Spectral gap of a quantum graph with 14 vertices and 22 wires

The wires are AB, AC, AF, BD, BH, DE, DF, EN, GI, GJ, GL, HJ, IL, JK, JM of length 1; AI, CI, CM, EG, FH, HK, HM of length 3. The Hamiltonian is −d²/dx², with ψ continuous and outgoing slopes that add up to zero at each vertex, so λ₁ = 0. Bound the gap λ₂. Then enclose the next levels.

Bounds are rounded outwards (lower ones down, upper ones up). Percentages and ratios come from the printed bounds.

Cutting EN disconnects the graph, so rearrangement compares it only with an interval of the same length 36 (Nicaise): λ₂ ≥ π²/1296 ≥ 0.00761.

From above, take ψ linear on each wire, with A = 2, B = 0, C = 1, D = 4, E = 9, F = 2, G = 3, H = −6, I = 5, J = −5, K = −8, L = 5, M = −7, N = 10.

wire | ℓ | ∫ψ′² | ∫ψ | ∫ψ²
AB | 1 | 4 | 1 | 4/3
AC | 1 | 1 | 3/2 | 7/3
AF | 1 | 0 | 2 | 4
AI | 3 | 3 | 21/2 | 39
BD | 1 | 16 | 2 | 16/3
BH | 1 | 36 | −3 | 12
CI | 3 | 16/3 | 9 | 31
CM | 3 | 64/3 | −9 | 43
DE | 1 | 25 | 13/2 | 133/3
DF | 1 | 4 | 3 | 28/3
EG | 3 | 12 | 18 | 117
EN | 1 | 1 | 19/2 | 271/3
FH | 3 | 64/3 | −6 | 28
GI | 1 | 4 | 4 | 49/3
GJ | 1 | 64 | −1 | 19/3
GL | 1 | 4 | 4 | 49/3
HJ | 1 | 1 | −11/2 | 91/3
HK | 3 | 4/3 | −21 | 148
HM | 3 | 1/3 | −39/2 | 127
IL | 1 | 0 | 5 | 25
JK | 1 | 9 | −13/2 | 43
JM | 1 | 4 | −6 | 109/3
all | 36 | 713/3 | −3/2 | 2627/3

With its mean removed, λ₂ ≤ (713/3)/(2627/3 − (−3/2)²/36) = 11408/42029 ≤ 0.2715.

On all such functions, ∫ψ′² − 0.24∫ψ² has the diagonal (2.853, 2.76, 1.107, 2.76, 1.933, 1.933, 2.853, 2.12, 2.027, 3.68, 1.013, 1.84, 1.107, 0.92) and the off-diagonals −1.04 for ℓ = 1 and −0.4533 for ℓ = 3. Of its pivots 2.85, 2.38, 0.667, 2.26, 1.46, 0.191, 2.53, −5.50, 2.67, 3.41, 0.635, 0.671, 0.758, 0.140, one is negative, so these functions' gap exceeds 0.24. The rest of a general ψ vanishes at the vertices, adds its energy without a cross term, and costs at least π²/9. By Cauchy–Schwarz, 1/λ₂ ≤ 1/0.24 + 9/π², so λ₂ ≥ 0.1969. Dividing the wires into equal elements, the same two arguments give:

length | nodes | lower | upper | width/upper | time
1 | 28 | 0.2362 | 0.2421 | 2.4% | 2 ms
1/2 | 64 | 0.2370 | 0.2385 | 0.63% | 4 ms
1/4 | 136 | 0.23725 | 0.23762 | 0.16% | 10 ms
1/8 | 280 | 0.237301 | 0.237392 | 0.038% | 50 ms

On a wire of length ℓ, a solution of energy k² is fixed by its end values, which allows an exact count. The number of levels below k² is Σ⌊kℓ/π⌋ plus the number of negative Gaussian pivots of the vertex matrix with diagonal Σ cot kℓ and off-diagonals −1/sin kℓ.

Here every kℓ is below π, so only the pivots count.

k | pivots, A to N | count
0.48715 | 5.77, 4.87, 1.19, 4.63, 2.90, 0.064, 2.38, −213, 4.73, 6.68, 1.03, 1.00, 0.691, 8.9×10⁻⁵ | 1
0.48716 | 5.77, 4.87, 1.19, 4.63, 2.90, 0.064, 2.37, −215, 4.73, 6.68, 1.03, 0.999, 0.691, −0.00023 | 2

The count alone gives 0.2373151 ≤ λ₂ ≤ 0.2373249, and its lower bound is 31 times the first one.

The same count encloses the next levels, here beside Friedlander's lower bound (nπ/72)² and the levels ((n − 1)π/36)² of an interval, which are no bound in general.

n | Friedlander | interval | lower | upper
3 | 0.0171 | 0.0305 | 0.2773 | 0.2774
4 | 0.0304 | 0.0685 | 0.3638 | 0.3639
5 | 0.0475 | 0.122 | 0.4702 | 0.4704
6 | 0.0685 | 0.190 | 0.6804 | 0.6805
7 | 0.0932 | 0.274 | 0.8772 | 0.8773
8 | 0.121 | 0.373 | 0.9886 | 0.9887
9 | 0.154 | 0.487 | 1.272 | 1.273
10 | 0.190 | 0.617 | 1.328 | 1.329
11 | 0.230 | 0.762 | 1.500 | 1.501
12 | 0.274 | 0.921 | 1.748 | 1.749